Moment hierarchy for the transverse-field Ising ferromagnet on a four-coordinated tetragonal net, J = (−1, −0.3), h = 2.5

Spins 1/2 with Pauli matrices X, Y, Z sit on an infinite four-coordinated tetragonal net. Its 3D cell has four sites (A1 to A4), and A4(0,0,−1) is A4 shifted by (0,0,−1) cells. Each cell's eight bonds form two symmetry classes:
class 1, J₁ = −1: A1–A2, A1–A3, A2–A4, A3–A4 (making squares)
class 2, J₂ = −0.3: A1–A4(0,0,−1), A1–A4(1,0,−1), A2–A3(0,1,0), A2–A3(1,1,0) (making chains)
H = Σ J ZᵢZⱼ − h Σ Xᵢ counts each bond once, with h = 2.5. Bound the ground-state energy per site, e.

Bounds and proved ranges are rounded outwards (lower ends down, upper ends up). Gaps and percentages come from the printed numbers.

Let z₁, z₂ be the means of ⟨ZZ⟩ over each class and x that of ⟨X⟩ over the sites. Then e = −z₁ − 0.3 z₂ − 2.5 x. Squares give a first bound. Products are symmetrized, so that anticommuting strings cancel, and a string outside H is bounded by ±1.
Call A1 site 0 and A2, A3, A4(0,0,−1), A4(1,0,−1) sites 1 to 4, with T₁ = Z₀Z₁+Z₀Z₂, T₂ = Z₀Z₃+Z₀Z₄ and T₃ = X₀. For V = −1.13 + 0.2 T₁ + 0.06 T₂ + T₃,
  0 ≤ V² = 1.2769 − 0.452 T₁ − 0.1356 T₂ − 2.26 T₃ + 0.04 T₁² + 0.024 T₁T₂ + 0.4 T₁T₃ + 0.0036 T₂² + 0.12 T₂T₃ + T₃².
On average T₁ = 2z₁, T₂ = 2z₂, T₃ = x, T₁² ≤ 4, T₁T₂ ≤ 4, T₁T₃ = 0, T₂² ≤ 4, T₂T₃ = 0 and T₃² = 1, so −0.904 z₁ − 0.2712 z₂ − 2.26 x ≥ −2.5473.
Multiplying by 1.106 gives e ≥ −2.81732 + R, with the remainder R = −0.00018 z₁ − 0.00006 z₂ − 0.00044 x (rounded away from zero). Since z₁ ≤ 1, z₂ ≤ 1 and x ≤ 1, R ≥ −0.00068. So e ≥ −2.8180.

Any state bounds e from above. These repeat a unit along the given cell vectors, perhaps with commuting or disjoint gates on top, so that interval arithmetic can evaluate them on the infinite lattice.
optimized unit | repeated by | e ≤
four unentangled spins | (1,0,0) (0,1,0) (0,0,1) | −2.5019
four spins with 8 commuting gates exp(−iθSᶻSᶻ), one a bond, in local axes | (1,0,0) (0,1,0) (0,0,1) | −2.6043
one 16-site cluster | (1,1,1) (1,−1,−1) (0,1,−1) | −2.6082
one 16-site cluster joined by four 4-site gates | (2,0,0) (1,1,−1) (1,−1,−1) | −2.6143

The matrix ⟨P†Q⟩ over any list of operators is positive semidefinite in every state. A ground state averaged over symmetries keeps its energy, so entries can be equated under translations and 16 point operations, and many vanish or coincide by spin symmetries and time reversal. Optimizing over the remaining entries, or moments, is a semidefinite program, whose dual certificate is verified in interval arithmetic. The list is centred on A1, with 1 included, and reach is the sum of an operator's sites' distances from the centre, in bonds. For example, with A1, A2, A4(0,0,−1), A3 as sites 0 to 3, the matrix's real part includes
P \ Q | Z₀ | Z₁ | Z₂ | Z₃ | iY₀
Z₀ | 1 | z₁ | z₂ | z₁ | x
Z₁ | z₁ | 1 | ⟨Z₁Z₂⟩ | ⟨Z₁Z₃⟩ | 0
Z₂ | z₂ | ⟨Z₁Z₂⟩ | 1 | ⟨Z₁Z₂⟩ | 0
Z₃ | z₁ | ⟨Z₁Z₃⟩ | ⟨Z₁Z₂⟩ | 1 | 0
iY₀ | x | 0 | 0 | 0 | 1

rung | operators added (how many) | moments | e ≥ | relative gap to −2.6143 | uncertified z₁, z₂, x | seconds
1 | X, Y, Z to reach 1 (15); H's own bond strings to reach 1 (4) | 20 | −2.6569 | 1.6% | 0.32, 0.22, 0.91 | <0.1
2 | X, Y, Z to reach 2 (48); H's own bond strings to reach 3 (16) | 122 | −2.6233 | 0.34% | 0.26, 0.11, 0.93 | <0.1
3 | other Pauli strings on bonds to reach 1 (32) | 209 | −2.6194 | 0.20% | 0.24, 0.10, 0.94 | <0.1
4 | products of spins two steps apart to reach 2 (153) | 777 | −2.6188 | 0.17% | 0.24, 0.09, 0.94 | 0.8
5 | three-spin products to reach 2 (162) | 871 | −2.6187 | 0.17% | 0.24, 0.09, 0.94 | 2
6 | X, Y, Z to reach 3 (120); H's own bond strings to reach 5 (48); other Pauli strings on bonds to reach 3 (128) | 4094 | −2.6162 | 0.073% | 0.23, 0.07, 0.95 | 21
Three-spin products live on connected triples.

Starting from rung 5's −2.6187, each group of operators is either dropped or extended by one shell, and the extensions' gains were used to choose rung 6:
operators | e ≥ if dropped | next reach (how many) | moments | e ≥ if extended
X, Y, Z | −2.6187 | 3 (120) | 2254 | −2.6163
H's own bond strings | −2.6187 | 5 (48) | 1589 | −2.6184
other Pauli strings on bonds | −2.6187 | 3 (128) | 2298 | −2.6186
products of spins two steps apart | −2.6188 | not run | – | –
three-spin products | −2.6188 | 3 (486) | 3083 | −2.6186
Of the extensions that were run, that of X, Y, Z gains most, 0.0024 or 55% of that rung's gap.

Rung 6 raises the −2.8180 worked out above to −2.6162, with a separate certificate that isn't printed. So −2.6162 ≤ e ≤ −2.6143. Quantum Monte Carlo on 1152 sites at temperature 1/10 gives an uncertified −2.6160 ± 0.0007. Minimizing and maximizing a mean under rung 5 and e ≤ −2.6143 bounds it too.
symmetry-averaged mean | rung 6, uncertified | best trial state | proved range
z₁ | 0.227 | 0.221 | 0.185 to 0.288
z₂ | 0.072 | 0.057 | 0.037 to 0.152
x | 0.947 | 0.950 | 0.915 to 0.964
ZZ on A1–A4 (2 steps) | 0.127 | not run | 0.069 to 0.208
ZZ on A1–A1(1,0,0) (2 steps) | 0.015 | not run | −0.061 to 0.121
ZZ on A1–A2(1,0,0) (3 steps) | 0.013 | not run | −0.071 to 0.126
ZZ on A1–A2(0,−1,−1) (3 steps) | 0.017 | not run | not run
ZZ on A1–A4(1,0,0) (4 steps) | 0.012 | not run | not run

At other values of h, rung 5 and a state with commuting gates, its repeating unit and angles chosen afresh for each row, give these bounds, beside the rung's uncertified means:
h | e ≥ | e ≤ | relative gap | z₁ | z₂ | x | ZZ on A1–A4
1 | −1.4977 | −1.4959 | 0.12% | 0.84 | 0.83 | 0.41 | 0.83
1.5 | −1.7647 | −1.7509 | 0.79% | 0.60 | 0.53 | 0.67 | 0.56
2 | −2.1597 | −2.1291 | 1.4% | 0.34 | 0.19 | 0.88 | 0.25
3 | −3.0960 | −3.0880 | 0.26% | 0.19 | 0.06 | 0.96 | 0.09
3.5 | −3.5809 | −3.5760 | 0.14% | 0.15 | 0.05 | 0.97 | 0.07
4.5 | −4.5620 | −4.5597 | 0.050% | 0.12 | 0.04 | 0.99 | 0.04